Is the CCSD density matrix that of any state? H₂GeSiH₂ with Ge–Si at 3.2 Å, (8e, 8o)

The model geometry is Cs, with these bond lengths in Å: Ge–Si 2.21; Si–H1, Si–H2 1.49; Ge–H3, Ge–H4 1.54. Angles: H1–Si–Ge 117°, H3–Ge–Si 119°. Dihedrals: H1–Si–Ge–H3 −43°, H2–Si–Ge–H3 −179°. From there Ge–Si is set to 3.2 Å, the pieces moving rigidly. H is the Coulomb Hamiltonian of 8 electrons in the 8 natural orbitals of a ¹A′ CASSCF/cc-pVDZ solution, with 21 inner orbitals (15 a′, 6 a″) kept full. This finite model is defined by its integrals in double precision, and its lower bounds say nothing about the continuum.

Orbitals (Cs labels; main atomic weights):
1 (a′): σ(Ge–H); Ge 4s 52%, H3/H4 1s 41%
2 (a″): σ(Ge–H); H3/H4 1s 58%, Ge 4p 41%
3 (a′): σ(Ge–Si); Ge 4p 37%, Si 3p 32%
4 (a′): π(Ge–Si); Si 3p 37%, Ge 4p 37%
5 (a′): π*(Ge–Si); Ge 4p 46%, Si 3p 46%
6 (a′): σ*(Ge–Si); Si 3p 36%, Ge 4p 33%
7 (a′): σ*(Ge–H); H3/H4 1s 42%, Ge 4p 38%
8 (a″): σ*(Ge–H); Ge 4p 56%, H3/H4 1s 41%

The determinant Φ with occupations |22220000⟩ lies at −2366.4267 hartree. E is H's lowest singlet eigenvalue, in millihartree (mEh) from there, and −E will be called the correlation energy. Which positivity conditions do the CCSD moments break, and does that take the CCSD energy below E?

Energy bounds are rounded outwards (lower ones down, upper ones up), and the Hartree–Fock, MP2, CCSD and CCSD(T) energies towards E. The bounds' gaps, and the percentages that follow, come from the printed numbers.

⟨H⟩ is linear in the one- and two-electron density matrices (the moments), so its minimum under conditions that every state obeys is a lower bound, here certified in interval arithmetic. The minimizing moments are called the optimum. With annihilators a, occupations n = a†a and their total N, ⟨B†B⟩ ≥ 0 for any linear combination B of monomials aa (D), a†a† (Q) or a†a (G). For aaa (T1) or a†aa (T2), the three-electron terms cancel in ⟨B†B + BB†⟩ ≥ 0. The moments are spin-invariant, and obey the sum rules ⟨X(N − 8)⟩ = ⟨XS_z⟩ = 0 for X = 1 or a†a.

Full CI (924 ¹A′ functions) gives a state Ψ with the leading weights |22220000⟩ 0.765, |22202000⟩ 0.159, |22020200⟩ 0.020, |22111100⟩ 0.0080, |22002200⟩ 0.0056, |22101200⟩ 0.0055. Ψ proves E ≤ −102.388 and is numerically exact, so a lower bound's gap to that is its own slack. MP2, CCSD (iterated from the CISD amplitudes) and CCSD(T) are floating-point values for the same H, on the restricted Hartree–Fock solution that Φ relaxes to. Its HOMO–LUMO gap is 0.28 hartree. In mEh from Φ, it lies at −21.065, MP2 at −58.856, CCSD at −97.608 and CCSD(T) at −100.072. Counted from Hartree–Fock, as is usual, the correlation energy would be only 81.323 mEh, and the shares of −E below would be 1.3 times as large.

The CCSD moments are symmetrized matrix elements between its left (Λ) and right states. They obey the sum rules and give its energy, but since the two states differ, squares need not be positive. Like the optima, they are uncertified. In this selection, n with no arrow counts both spins, and S is an orbital's spin.
rounded mean of | Ψ | CCSD | DQG+T1+T2 | DQG
n₁ | 1.981 | 1.983 | 1.981 | 1.966
n₂ | 1.969 | 1.971 | 1.968 | 1.963
n₃ | 1.915 | 1.940 | 1.912 | 1.899
n₄ | 1.632 | 1.692 | 1.632 | 1.642
n₅ | 0.365 | 0.306 | 0.365 | 0.354
n₆ | 0.090 | 0.063 | 0.093 | 0.110
n₇ | 0.026 | 0.025 | 0.027 | 0.036
n₈ | 0.022 | 0.021 | 0.022 | 0.031
a†₅↑a†₅↓a₄↓a₄↑ | −0.368 | −0.348 | −0.368 | −0.368
a†₆↑a†₆↓a₃↓a₃↑ | −0.157 | −0.137 | −0.158 | −0.177
a†₈↑a†₈↓a₂↓a₂↑ | −0.058 | −0.058 | −0.058 | −0.066
S₄·S₅ | −0.006 | −0.004 | −0.006 | −0.009
S₃·S₆ | −0.006 | −0.004 | −0.006 | −0.009

An eigenvalue is the least value of a condition's mean square over B with coefficients of norm 1. For the CCSD moments:
condition | eigenvalue | its operator B
D | −0.0016 | 0.76 a₆↓a₆↑ + 0.56 a₅↓a₅↑ + 0.21 a₄↓a₄↑ + 0.12 a₇↓a₆↑ − 0.12 a₇↑a₆↓ + …
Q | −0.0015 | 0.81 a†₃↑a†₃↓ + 0.51 a†₄↑a†₄↓ + 0.19 a†₅↑a†₅↓ + 0.10 a†₆↑a†₆↓ + …
G | −0.0027 | 0.50 a†₃↑a₅↑ + 0.50 a†₃↓a₅↓ − 0.46 a†₄↑a₆↑ − 0.46 a†₄↓a₆↓ + …
T1 | −0.0013 | 0.45 a₅↑a₄↑a₃↓ − 0.44 a₅↓a₄↑a₃↑ − 0.36 a₆↑a₄↓a₄↑ − 0.28 a₆↑a₅↓a₃↑ + 0.27 a₆↑a₅↑a₃↓ + …
T2 | −0.0060 | 0.36 n₅↓a₄↑ + 0.35 n₅↑a₄↑ − 0.34 a†₄↓a₅↓a₅↑ − 0.27 a†₄↓a₆↓a₄↑ + 0.25 a†₃↓a₅↓a₄↑ + …

CCSD violates D, for example on orbitals 3 [σ(Ge–Si)], 4 [π(Ge–Si)], 5 [π*(Ge–Si)] and 6 [σ*(Ge–Si)]. Take B₁ = a₄↑a₃↑, B₂ = a₆↑a₅↑ and B₃ = a₅↑a₄↑.
rounded mean of | Ψ | CCSD
B₁†B₁ = n₃↑n₄↑ | 0.7873 | 0.8205
B₂†B₂ = n₅↑n₆↑ | 0.0141 | 0.0046
B₃†B₃ = n₄↑n₅↑ | 0.0042 | 0.0037
B₁†B₂ = a†₃↑a†₄↑a₆↑a₅↑ | −0.0451 | −0.0608
B₁†B₃ = −n₄↑a†₃↑a₅↑ | −0.0054 | 0.0092
B₂†B₃ = −n₅↑a†₆↑a₄↑ | −0.0046 | −0.0026
For B = B₁ + 12B₂ + 5B₃, the last column gives ⟨B†B⟩ = 0.8205 + 144×0.0046 + 25×0.0037 − 24×0.0608 + 10×0.0092 − 120×0.0026 = −0.1038, against 1.2343 in Ψ.

CCSD violates Q, for example on orbitals 3 [σ(Ge–Si)], 4 [π(Ge–Si)], 5 [π*(Ge–Si)] and 6 [σ*(Ge–Si)]. Take B₁ = a†₅↑a†₆↑, B₂ = a†₄↑a†₅↑ and B₃ = a†₃↑a†₄↑.
rounded mean of | Ψ | CCSD
B₁†B₁ = (1−n₅↑)(1−n₆↑) = 1 − n₅↑ − n₆↑ + n₅↑n₆↑ | 0.7866 | 0.8204
B₂†B₂ = (1−n₄↑)(1−n₅↑) = 1 − n₄↑ − n₅↑ + n₄↑n₅↑ | 0.0055 | 0.0048
B₃†B₃ = (1−n₃↑)(1−n₄↑) = 1 − n₃↑ − n₄↑ + n₃↑n₄↑ | 0.0140 | 0.0047
B₁†B₂ = (1 − n₅↑)a†₄↑a₆↑ | −0.0046 | 0.0151
B₁†B₃ = a₆↑a₅↑a†₃↑a†₄↑ = a†₃↑a†₄↑a₆↑a₅↑ | −0.0451 | −0.0608
B₂†B₃ = (1 − n₄↑)a†₃↑a₅↑ | −0.0054 | −0.0032
For B = B₁ + 5B₂ + 12B₃, the last column gives ⟨B†B⟩ = 0.8204 + 25×0.0048 + 144×0.0047 + 10×0.0151 − 24×0.0608 − 120×0.0032 = −0.0750, against 1.1637 in Ψ.

CCSD violates G, for example on orbitals 3 [σ(Ge–Si)], 4 [π(Ge–Si)], 5 [π*(Ge–Si)] and 6 [σ*(Ge–Si)]. Take B₁ = a†₅↑a₄↓, B₂ = a†₄↑a₅↓ and B₃ = a†₃↑a₆↓.
rounded mean of | Ψ | CCSD
B₁†B₁ = n₄↓(1−n₅↑) = n₄↓ − n₄↓n₅↑ | 0.807762 | 0.839702
B₂†B₂ = (1−n₄↑)n₅↓ = n₅↓ − n₄↑n₅↓ | 0.174324 | 0.146526
B₃†B₃ = (1−n₃↑)n₆↓ = n₆↓ − n₃↑n₆↓ | 0.032628 | 0.021973
B₁†B₂ = a†₄↓a₅↑a†₄↑a₅↓ = −a†₄↑a†₄↓a₅↓a₅↑ | 0.368158 | 0.348185
B₁†B₃ = a†₄↓a₅↑a†₃↑a₆↓ = −a†₃↑a†₄↓a₆↓a₅↑ | 0.004644 | 0.042683
B₂†B₃ = a†₅↓a₄↑a†₃↑a₆↓ = −a†₃↑a†₅↓a₆↓a₄↑ | 0.003276 | 0.024332
For B = 4B₁ − 10B₂ + 3B₃, the last column gives ⟨B†B⟩ = 16×0.839702 + 100×0.146526 + 9×0.021973 − 80×0.348185 + 24×0.042683 − 60×0.024332 = −0.004739, against 1.112500 in Ψ.

The lower bounds L are:
conditions | L | gap over −E | seconds
DQ | −393.074 | 284% | 0.2
DQG | −119.683 | 17% | 0.3
DQG+T1 | −107.396 | 4.9% | 0.8
DQG+T1+T2 | −102.980 | 0.58% | 6.2
Each comes with an identity ⟨H⟩ − L = a sum of squares, which holds for any moments that obey the sum rules. Split by condition, the certificates found give, in mEh:
certificate | moments | D | Q | G | T1 | T2 | rounding | ⟨H⟩ − L
DQ | Ψ | 122.378 | 168.308 | – | – | – | 0.000 | 290.686
DQ | CCSD | 126.709 | 168.756 | – | – | – | 0.001 | 295.466
DQG | Ψ | 2.807 | 3.116 | 11.371 | – | – | 0.001 | 17.295
DQG | CCSD | 2.932 | 3.520 | 15.622 | – | – | 0.001 | 22.075
DQG+T1 | Ψ | 0.191 | 0.346 | 1.379 | 3.091 | – | 0.001 | 5.008
DQG+T1 | CCSD | 0.256 | 0.646 | 4.083 | 4.802 | – | 0.001 | 9.788
DQG+T1+T2 | Ψ | 0.039 | 0.075 | 0.091 | 0.012 | 0.375 | 0.000 | 0.592
DQG+T1+T2 | CCSD | 0.157 | 0.478 | 0.607 | 0.095 | 4.035 | 0.000 | 5.372

CCSD is at least 4.780 mEh above E (about 4.7% of −E), although no state has its moments. CCSD(T) is at least 2.316 mEh above E (about 2.3% of −E). MP2 is at least 43.532 mEh above E (about 43% of −E).